Replacing the long-range repulsion in a 12-dot piece of the triangular lattice by a short-range lower bound

The dots, with one orbital each, lie on a triangular grid:

   1   2
 3   4   5   6
   7       8   9  10
    11          12

The 18 nearest-neighbour bonds are 1–2, 3–4–5–6, 8–9–10, 1–3, 1–4, 2–4, 2–5, 3–7, 4–7, 5–8, 6–8, 6–9, 7–11, 9–12 and 10–12. The Hamiltonian is H = −t Σ hᵢⱼ + U Σ nᵢ↑nᵢ↓ + Σ Vᵢⱼnᵢnⱼ, where hᵢⱼ = Σσ (c†ᵢσ cⱼσ + h.c.) hops along a bond. Here t = 1 and U = 6, so energies are in units of t. The last sum has each pair of dots once. At r spacings apart, Vᵢⱼ is 1.6/r rounded to 0.01.

E₀ is the lowest energy of this finite extended Hubbard model with four electrons. How much of the repulsion can a short-range model keep, while staying below it as an operator?

Bounds are rounded outwards (lower ones down, upper ones up), and the uniform repulsion W is rounded down. Errors come from the printed numbers.

Up to one-body terms the repulsion is ½Σᵢⱼ Vᵢⱼnᵢnⱼ, with Vᵢᵢ = U. Some of its rows are:
dot 1: 6.00, 1.60, 1.60, 1.60, 0.92, 0.60, 0.92, 0.60, 0.46, 0.37, 0.60, 0.37
dot 2: 1.60, 6.00, 0.92, 1.60, 1.60, 0.92, 0.80, 0.80, 0.60, 0.46, 0.60, 0.44
dot 3: 1.60, 0.92, 6.00, 1.60, 0.80, 0.53, 1.60, 0.60, 0.44, 0.35, 0.80, 0.37
dot 4: 1.60, 1.60, 1.60, 6.00, 1.60, 0.80, 1.60, 0.92, 0.60, 0.44, 0.92, 0.46
dot 5: 0.92, 1.60, 0.80, 1.60, 6.00, 1.60, 0.92, 1.60, 0.92, 0.60, 0.80, 0.60
dot 6: 0.60, 0.92, 0.53, 0.80, 1.60, 6.00, 0.60, 1.60, 1.60, 0.92, 0.60, 0.80

Put xᵢ = nᵢ − ρᵢ, with ρ = (0.37, 0.28, 0.39, 0.45, 0.25, 0.33, 0.32, 0.31, 0.47, 0.38, 0.08, 0.37) rounded from the density of H's numerical ground state, so that Σxᵢ = 0; all eigenvalues below are on such neutral vectors. If V − W is positive semidefinite on them, dropping ½x·(V − W)x can only lower the energy. This is Onsager's argument, and it leaves the repulsion W and a one-body potential. The simpler model's ground state, tried in the full H, also gives an upper bound. A uniform on-site W can be as large as V's least eigenvalue, 3.773, whose charge pattern is (0.30, −0.21, −0.10, −0.39, 0.57, −0.28, 0.25, −0.28, 0.37, −0.08, −0.07, −0.08). With W = 3.77, the dropped term's mean in H's numerical ground state is spread over V's eigenvectors as follows.

eigenvalue v | ⟨x²⟩ along it | ½(v − 3.77)⟨x²⟩
3.773 | 0.3191 | 0.0005
3.933 | 0.3200 | 0.026
4.044 | 0.3319 | 0.045
4.194 | 0.3236 | 0.069
4.281 | 0.3330 | 0.085
4.503 | 0.3261 | 0.120
4.666 | 0.2563 | 0.115
5.038 | 0.2265 | 0.144
6.118 | 0.1710 | 0.201
6.561 | 0.1588 | 0.222
8.831 | 0.0445 | 0.113

A small semidefinite program then chooses, for each of three ranges, a W that is positive semidefinite on neutral vectors and makes that mean nearly least, and V − W ⪰ 0 is checked exactly after rounding. The longest-ranged W is not shown. The table has each entry where some W isn't 0.

dot or pair | V | W on-site | W up to one bond
1 | 6.00 | 3.73 | 4.79
2 | 6.00 | 4.11 | 4.85
3 | 6.00 | 4.09 | 5.01
4 | 6.00 | 3.95 | 4.77
5 | 6.00 | 3.34 | 4.63
6 | 6.00 | 4.12 | 4.34
7 | 6.00 | 3.68 | 5.05
8 | 6.00 | 4.11 | 4.43
9 | 6.00 | 3.76 | 5.03
10 | 6.00 | 4.34 | 5.41
11 | 6.00 | 4.38 | 4.83
12 | 6.00 | 4.29 | 5.37
1–2 | 1.60 | 0 | 0.55
1–3 | 1.60 | 0 | 0.60
1–4 | 1.60 | 0 | 0.54
2–4 | 1.60 | 0 | 0.55
2–5 | 1.60 | 0 | 0.60
3–4 | 1.60 | 0 | 0.59
3–7 | 1.60 | 0 | 0.72
4–5 | 1.60 | 0 | 0.48
4–7 | 1.60 | 0 | 0.58
5–6 | 1.60 | 0 | 0.40
5–8 | 1.60 | 0 | 0.35
6–8 | 1.60 | 0 | 0.22
6–9 | 1.60 | 0 | 0.43
7–11 | 1.60 | 0 | 0.72
8–9 | 1.60 | 0 | 0.45
9–10 | 1.60 | 0 | 0.91
9–12 | 1.60 | 0 | 0.90
10–12 | 1.60 | 0 | 1.09

Each interacting model's energy is certified by Cholesky factorization in every spin sector, in about 2.4 s. The best determinant found, which breaks spin symmetry with |n↑ − n↓| up to 0.34, gives −5.277, which is 0.598 above the last row's upper bound. Errors are measured from that bound, as shares of this correlation energy.

W | largest eigenvalue of V − W | dropped term's mean in H's state | Σ⟨nᵢ↑nᵢ↓⟩ in the simpler model | E₀ ≥ | E₀ ≤ | lower bound's error
none (Hartree) | 8.83 | 6.437 | 0.38 | −13.030 | −3.799 | 1196%
uniform on-site | 5.06 | 1.141 | 0.15 | −7.084 | −5.787 | 202%
on-site | 4.82 | 0.855 | 0.15 | −6.794 | −5.797 | 154%
up to one bond | 2.18 | 0.244 | 0.13 | −6.126 | −5.867 | 42%
up to two bonds | 0.52 | 0.089 | 0.13 | −5.966 | −5.874 | 15%
all of V | 0.00 | 0.000 | 0.13 | −5.876 | −5.875 | –

Cutting V off in the fluctuations x, while keeping the one-body potential, isn't safe. Taking U alone or U and the bonds' Vᵢⱼ as W leaves least eigenvalues of −2.23 and −2.44 in V − W, and gives energies of about −3.932 and −5.661, both above E₀.